Closing an energy window from both sides: 6 electrons in 6 orbitals of the molecule BCOC=C

The molecule C₃H₇BO (SMILES BCOC=C, with its heavy atoms numbered from the left). Bond lengths in Å: O–C4 1.35; C4–C5 1.32; C5–H12 1.07. We keep 6 electrons in 6 delocalized RHF/6-31G orbitals, named by their main parts, and freeze the other 32. Filled in the mean field: 1 = σ(O–C4), 2 = σ(C5–H12), 3 = π(C4–C5). Empty: 4 = π*(C4–C5), 5 = σ*(O–C4) + σ*(C5–H12), 6 = σ*(O–C4) − σ*(C5–H12).

H = Σ h_pq E_pq + ½ Σ (pq|rs)(E_pq E_rs − δ_qr E_ps), where E_pq = a_p†a_q + b_p†b_q, and a and b annihilate up and down electrons. Our bounds are for this finite model, defined by these rounded integrals, with h_pq = h_qp, (pq|rs) = (qp|rs) = (rs|pq) and all others zero. Repulsion integrals under 12 were replaced by their mean field. All energies are in millihartree.
h11 = −2996, h22 = −2536, h33 = −2281, h44 = −2054, h55 = −1805, h66 = −1665, h12 = 4, h15 = 83, h16 = 24, h25 = −140, h26 = 169, h34 = −25, h56 = −91
(11|11) = 818, (11|22) = 227, (11|33) = 348, (11|44) = 415, (11|55) = 520, (11|66) = 420, (22|22) = 678, (22|33) = 384, (22|44) = 375, (22|55) = 397, (22|66) = 490, (33|33) = 454, (33|44) = 457, (33|55) = 369, (33|66) = 389, (44|44) = 492, (44|55) = 406, (44|66) = 414, (55|55) = 466, (55|66) = 447, (66|66) = 476
(12|12) = 14, (14|14) = 16, (15|15) = 114, (16|16) = 69, (23|23) = 21, (24|24) = 21, (25|25) = 68, (26|26) = 98, (34|34) = 133, (35|35) = 14, (36|36) = 14, (45|45) = 23, (46|46) = 20, (56|56) = 206
(11|12) = 67, (11|15) = 81, (11|16) = 42, (11|25) = 54, (11|34) = 107, (11|56) = 243, (22|12) = −47, (22|15) = −27, (22|25) = −32, (22|26) = −27, (22|34) = −104, (22|56) = −191, (33|12) = −12, (33|15) = −55, (33|16) = −33, (33|25) = 43, (33|26) = −65, (44|15) = −54, (44|16) = −36, (44|25) = 47, (44|26) = −65, (44|34) = 24, (44|56) = 37, (55|12) = 14, (55|15) = 15, (55|34) = 32, (55|56) = 55, (66|26) = −26, (66|34) = −20, (66|56) = −32
(12|15) = 21, (12|16) = 12, (12|34) = 20, (12|56) = 45, (14|45) = −14, (15|16) = 86, (15|26) = 22, (15|34) = −18, (15|56) = 30, (16|25) = 13, (16|34) = −28, (23|24) = −20, (23|46) = 12, (24|36) = 12, (24|46) = −12, (25|26) = −73, (25|56) = 45, (26|34) = 36, (34|56) = 107, (35|46) = 16, (36|45) = 16

We want a narrow window on the energy E of the lowest singlet. Is the lower bound or the trial state more at fault? The variational 2-RDM (two-electron reduced density matrix) lower bound, or bootstrap, is a semidefinite program. Its unknowns are the one- and two-body moments (expectation values), and it minimizes ⟨H⟩ under conditions that the true state meets. The moments that it finds, the minimizer, need not be those of any state. They can be taken real, and averaged over spin rotations and the changes of orbitals' signs that leave H unchanged. We start with the sum rules ⟨N⟩ = 6, ⟨E_pq N⟩ = 6⟨E_pq⟩ and ⟨S²⟩ = 0, and with ⟨O†O⟩ ≥ 0 for every O that removes two electrons (the P condition), adds two (Q) or moves one (G). At each step we try further conditions, going on to larger ones, up to a limit, if none gains much. We shortlist them by their results, and from that list keep the cheapest that gains at least two thirds as much as the best. We then try some larger trial states, and take the smallest that would gain more than that condition did. As if full CI were out of reach, we allow at most 148 coefficients.

For orbital 1, say, n1 = E11, m1 = 2 − n1, S1 is its spin, and z1, s1 and d1 project on zero, single and double occupation. A configuration lists the number of electrons in each orbital. The upper bound comes from a cheap configuration-interaction (CI) trial state, here CI in the configurations 222000, 220200, 022020, 022011, 202011 and 202002, at −9955.597. Its main configurations, with their weights rounded down, are 222000 95.9%, 220200 3.1%, 202002 0.25%, 202011 0.24%, 022020 0.24%, 022011 0.19%. We start from the minimizer's likeliest configuration, and add others, now and later, in order of their gains in perturbation theory. Numbers are computed in floating point unless they are called proved. Proved bounds are rounded outwards. Unproved energies and gains can be off by 1 in their last digit, as we round them so that they add up. Working uses the printed numbers, an expectation value given without working uses the unrounded moments, and a 0 may be a small number rounded.

Step 1. P, Q and G give −9971.505, which leaves a gap of 15.908. We show a few of the moments, rounded, in units of 10⁻⁴. We mostly pick ones that differ a lot from the trial state's, or that a test below depends on.
moment | meaning | trial state | minimizer
z2 | σ(C5–H12) empty | 51 | 91
m1m2 | holes in σ(O–C4) times holes in σ(C5–H12) | 0 | 191
m1m3 | holes in σ(O–C4) times holes in π(C4–C5) | 0 | 201
m1n4 | holes in σ(O–C4) times electrons in π*(C4–C5) | 0 | 198
S2·S3 | spin correlation of σ(C5–H12) and π(C4–C5) | 0 | −11
E52² | a pair from σ(C5–H12) to orbital 5 | 0 | −917
E62E43 | electrons from σ(C5–H12) to orbital 6 and from π(C4–C5) to π*(C4–C5) | 0 | −1022
Against the trial state, the minimizer changes the terms of H that move no electrons by +15.63. Among the others, it saves most on moving two electrons from σ(C5–H12) and π(C4–C5) to π*(C4–C5) and orbital 6 (−8.02), then a pair from σ(C5–H12) to orbital 5 (−6.24), then two electrons from σ(O–C4) and π(C4–C5) to π*(C4–C5) and orbital 6 (−4.56).
With K = n4 + n5 + n6 electrons excited, ⟨K(K − 1)⟩/⟨K⟩ would be 1 for double excitations alone. It is 1.00 in the trial state and 2.03 in the minimizer, whose excitations come in larger bunches.

Erdahl's T1 condition is ⟨O†O + OO†⟩ ≥ 0 for any sum O of products of three annihilators. The three-body terms cancel. T2 is like T1, but for products of a creator followed by two annihilators. The negative eigenvalues of the whole T1 matrix, over spin orbitals, add up to −1481 in those units, with most weight on products of the orbitals 236 (10%), 235 (9%), 146 (9%) and 145 (8%). Those of T2 add up to −7720, led by 3†14 (3%), 4†34 (3%), 4†25 (2%) and 6†25 (2%).

To find the numbered tests, we scan thousands of simple inequalities at the minimizer, and pick a few that it breaks, favouring short ones with a large estimated gain.

(1) The spin of σ(C5–H12) can't pair fully with π(C4–C5) and orbital 6 at once. They have spin j ≤ 1, and its product with a spin ½ is at least −(j + 1)/2. So S2·(S3 + S6) ≥ −s2.
⟨s2 + S2·S3 + S2·S6⟩ = 7 + (−11) + (−10) = −14, which is impossible. The trial state gives 0.

(2) W = S2·S3 − S2·S5 vanishes unless σ(C5–H12) has an unpaired electron. If only orbital 3 has one too, W ≥ −¾, and if only 5 has, W ≥ −¼. If both have, W is 0 in the quartet and ±½√3 in the doublets. So, rounding down, W ≥ −⅞ s2.
⟨⅞ s2 + S2·S3 − S2·S5⟩ = ⅞(7) + (−11) − 7 ≈ −11.9, which is impossible. The trial state gives 0.

Braces limit O to some orbitals. Three sets in braces give the orbitals for each of O's three factors. Doublet or quartet limits O to that spin. We can ask that a few orbitals have a positive reduced density matrix, with only the electron numbers and spins that the other orbitals can complete. Its higher moments are new unknowns, shared with any other condition on those orbitals.
A condition's cost is its number of Lagrange multipliers: one for an equation or inequality, and r(r + 1)/2 for each spin block with r rows, which makes 2034 for P, Q and G. Its least eigenvalue is that of its matrix at the current minimizer, in the moments' units, with a row for each distinct product of operators. Its gain is the rise in the bound when we add it and solve again. A density matrix has a row for each allowed state. Higher moments are chosen to make the least eigenvalue as large as possible, even where kept conditions share them.
To search for good orbitals for a type of condition, we estimate the gains of many choices, solve with up to three of the most promising, and list the best. Other candidates may just take the orbitals of a numbered test. In all we solve with 16 conditions, and list 8.
condition | cost | least eigenvalue | gain
quartet T1 on {2,3,4,5,6} | 55 | −17 | 1.033
(1) for every choice of orbitals | 60 | – | 0.284
density matrix of {2,3,6} | 105 | −1.4 | 0.295
density matrix of {2,5,6} | 105 | −3.8 | 1.171
density matrix of {2,3,5} | 105 | −0.74 | 0.256
(2) for every choice of orbitals | 120 | – | 0.335
T2 on {2,6}†{3,4}{1,2,6} | 378 | −38 | 1.629
doublet T1 on {3,4}{1,2,6}{2,5,6} | 406 | −54 | 3.085
We keep doublet T1 on {3,4}{1,2,6}{2,5,6}, and the gap falls to 12.823.

We can also lower the upper bound. The trial state has 6 coefficients, one for each spin-adapted configuration, and we try some with more.
trial state | coefficients | fall in energy
the same CI with 202020, 022002, 211101 and 121101 added | 12 | 7.877
the same CI with 202020, 022002, 211101, 121101, 112011, 121110, 020220 and 020211 added | 18 | 9.433
CI with a fixed number of electrons in each group of orbitals (2 in {1,5}, 2 in {2,6}, 2 in {3,4}) | 37 | −8.587
multireference CISD (up to two electrons moved from 222000, 220200 or 202002) | 112 | 10.893
We move to the same CI with 202020, 022002, 211101 and 121101 added, at −9963.474, and the gap falls to 4.946.

Step 2. The unit is now 10⁻⁵.
moment | meaning | trial state | minimizer
m1m2 | holes in σ(O–C4) times holes in σ(C5–H12) | 0 | 1302
m3n4 | holes in π(C4–C5) times electrons in π*(C4–C5) | 11890 | 13012
n4n5 | electrons in π*(C4–C5) times electrons in orbital 5 | 0 | 881
E31² | a pair from σ(O–C4) to π(C4–C5) | 0 | 862
E51E62 | electrons from σ(O–C4) to orbital 5 and from σ(C5–H12) to orbital 6 | 0 | −4266
⟨K(K − 1)⟩/⟨K⟩ is 1.49, against 1.00 in the trial state.

The negative eigenvalues of T1 add up to −4521, led by 125 (8%), 346 (7%), 126 (6%) and 134 (6%). Those of T2 add up to −21923, led by 2†34 (3%), 5†34 (3%), 1†34 (3%) and 5†26 (3%).

T2′ extends T2 by letting each of its two squares add its own single annihilators, on any of the same orbitals, to O.
(3) This tests the amplitude for moving a pair from σ(O–C4) to π(C4–C5) with the T2′ operators u = n4a1, v = m3a1 and w = E13a3, writing (u,v) for ⟨u†v + vu†⟩.
(u,u) = ⟨n4 + 2 d4⟩ = 6691 + 2(3184) = 13059
(v,v) = ⟨m3 + 2 z3⟩ = 6644 + 2(3163) = 12970
(w,w) = ⟨½ m1 + z3 − ½ m1m3⟩ = ½(1348) + 3163 − ½(664) = 3505
(u,v) = ⟨m3n4⟩ = 13012
(u,w) = 0
(v,w) = ⟨E31²⟩ = 862
For O = 6u − 6v + w, (O,O) = 36(13059) + 36(12970) + 3505 − 72(13012) + 12(0) − 12(862) = −6659, which is impossible. The trial state gives 3465.

(4) X = n4 − m3, the electrons in π(C4–C5) and π*(C4–C5) less 2, takes integer values, so X² ≥ X.
⟨X⟩ = ⟨n4 − m3⟩ = 6691 − 6644 = 47
⟨X²⟩ = ⟨m3 + n4 + 2 z3 + 2 d4 − 2 m3n4⟩ = 6644 + 6691 + 2(3163) + 2(3184) − 2(13012) = 5
⟨½X(X − 1)⟩ = ½(5) − ½(47) = −21, which is impossible. The trial state gives 0.

We solve with 26 conditions, and list 9. From a long list like this one we also drop some at random, but never the best of all.
condition | cost | least eigenvalue | gain
(4) alone | 1 | – | 0.021
density matrix of {3,4} | 15 | −2.7 | 0.021
density matrix of {1,3,4} | 105 | −7.1 | 0.264
(3) for every choice of orbitals | 120 | – | 0.252
T2 on {2,6}†{3,4}{1,2,6} | 378 | −33 | 0.119
T1 on {1,2,3,5,6} | 875 | −133 | 0.795
quartet T2 on {1,2,3,4}†{1,3,4,5,6}{2,3,4,5,6} | 1830 | −161 | 1.017
all of T1 | 2695 | −257 | 1.422
T2′ on {1,2,3,4}†{1,2,3}{4,5,6} | 4236 | −177 | 0.950
We keep quartet T2 on {1,2,3,4}†{1,3,4,5,6}{2,3,4,5,6}, and the gap falls to 3.929.

trial state | coefficients | fall in energy
the same CI with 112011 and 121110 added | 16 | 1.079
CI with no singly occupied orbital (DOCI) | 20 | −16.640
CISDT (up to three electrons moved from 222000) | 120 | 1.592
multireference CISD (up to two electrons moved from 222000, 220200 or 202011) | 128 | 3.030
We move to the same CI with 112011 and 121110 added, at −9964.553, and the gap falls to 2.850.

Step 3. The unit is now 10⁻⁴.
moment | meaning | trial state | minimizer
m1m2 | holes in σ(O–C4) times holes in σ(C5–H12) | 3 | 115
m3n5 | holes in π(C4–C5) times electrons in orbital 5 | 2 | 75
n5n6 | electrons in orbital 5 times electrons in orbital 6 | 59 | 152
E43² | a pair from π(C4–C5) to π*(C4–C5) | −3331 | −3492
E51² | a pair from σ(O–C4) to orbital 5 | −935 | −1038
Against the trial state, the minimizer changes the terms of H that move no electrons by +3.52. Among the others, it saves most on moving a pair from π(C4–C5) to π*(C4–C5) (−2.15), then a pair from σ(O–C4) to orbital 5 (−1.18), then a pair from σ(C5–H12) to orbital 5 (−1.08).
⟨K(K − 1)⟩/⟨K⟩ is 1.39, against 1.00 in the trial state.

The negative eigenvalues of T1 add up to −123, led by 155 (9%), 134 (9%), 234 (9%) and 226 (8%). Those of T2 add up to −755, led by 5†26 (6%), 6†34 (6%), 5†34 (4%) and 6†26 (3%).

We solve with 12 conditions, and list 8.
condition | cost | least eigenvalue | gain
quartet T1 | 210 | −1.1 | 0.038
density matrices of {1,2,5,6} and {2,3,5,6} | 1720 | −1.3 | 0.517
quartet T2 on {1,2,3,4,5,6}†{1,4,5,6}{2,4,5,6} | 1830 | −7.4 | 0.227
T2 on {1,2,5,6} | 2380 | −27 | 0.247
T2′ on {1,2,5,6}†{2,5,6}{1,2,5,6} | 2646 | −36 | 0.269
all of T1 | 2695 | −15 | 0.422
T2 on {1,2,3,4,5,6}†{4,5,6}{1,2,4,5,6} | 9486 | −21 | 0.302
T2′ on {1,2,3,4,5,6}†{1,4,5,6}{2,4,5,6} | 13155 | −43 | 0.656
We keep the density matrices of {1,2,5,6} and {2,3,5,6}, and the gap falls to 2.333.

trial state | coefficients | fall in energy
the same CI with 020211, 020220, 200202, 200211, 002022, 202200, 200220 and 022200 added | 24 | 1.522
CISD (up to two electrons moved from 222000) | 55 | 0.447
CI with at most two singly occupied orbitals | 110 | −1.839
CISDT (up to three electrons moved from 222000) | 120 | 0.513
We move to the same CI with 020211, 020220, 200202, 200211, 002022, 202200, 200220 and 022200 added, at −9966.075, and the gap falls to 0.811.

Step 4.
moment | meaning | trial state | minimizer
m1m3 | holes in σ(O–C4) times holes in π(C4–C5) | 13 | 27
m3n5 | holes in π(C4–C5) times electrons in orbital 5 | 11 | 31
n4n5 | electrons in π*(C4–C5) times electrons in orbital 5 | 11 | 28
E43² | a pair from π(C4–C5) to π*(C4–C5) | −3473 | −3502
E62E43 | electrons from σ(C5–H12) to orbital 6 and from π(C4–C5) to π*(C4–C5) | −541 | −594

The negative eigenvalues of T1 add up to −23, led by 156 (9%), 234 (8%), 344 (8%) and 134 (7%). Those of T2 add up to −102, led by 4†34 (11%), 3†34 (7%), 6†34 (5%) and 5†34 (4%).

condition | cost | least eigenvalue | gain
doublet T1 | 2485 | −1.4 | 0.072
quartet T2 | 4095 | −1.4 | 0.093
T2′ on {1,2,3,4,5,6}†{1,4,5,6}{2,4,5,6} | 13155 | −2.1 | 0.188
T2′ on {1,2,3,4,5,6}†{1,2,3,4}{3,4,5,6} | 19371 | −4.7 | 0.204
all of T2 | 27531 | −4.1 | 0.323
We keep all of T2, and the gap falls to 0.488.

trial state | coefficients | fall in energy
the same CI with 020202 and 220002 added | 26 | 0.154
the same CI with 020202, 220002, 220020, 221100, 122010, 210210, 210201 and 211110 added | 33 | 0.347
multireference CISD (up to two electrons moved from 222000 or 220200) | 85 | 0.216
multireference CISD (up to two electrons moved from 222000, 220200 or 202011) | 128 | 0.429
We move to the same CI with 020202, 220002, 220020, 221100, 122010, 210210, 210201 and 211110 added, at −9966.422, and the gap falls to 0.141.

We stop here, as the gap is under 0.3.

These four additions cost 31487. Leaving out each addition in turn would lose 0.000, 0.000, 0.007 and 0.323. So quartet T2 on {1,2,3,4}†{1,3,4,5,6}{2,3,4,5,6}, for one, could now be dropped. For comparison, with the last trial state, P, Q and G would leave 0.576 with all of T1 at a cost of 2695, or 0.148 with all of T2′ at a cost of 30201.

For the conditions that we kept, the Lagrange multipliers write H as a constant plus terms with nonnegative expectation values (a sum-of-squares certificate, too long to print). Rounding them and the trial state, checking in exact arithmetic and rounding the result outwards proves −9966.564 ≤ E ≤ −9966.422.
Evaluating the certificate in the trial state shows where the remaining gap is, rounded so as to add up: 0.003 in P, 0.002 in Q, 0.019 in G, 0.012 in the density matrices of {1,2,5,6} and {2,3,5,6} and 0.105 in all of T2. The other conditions have under 0.001 each. Full CI, which is affordable here, gives −9966.535, so 0.113 of the gap is the trial state's own error.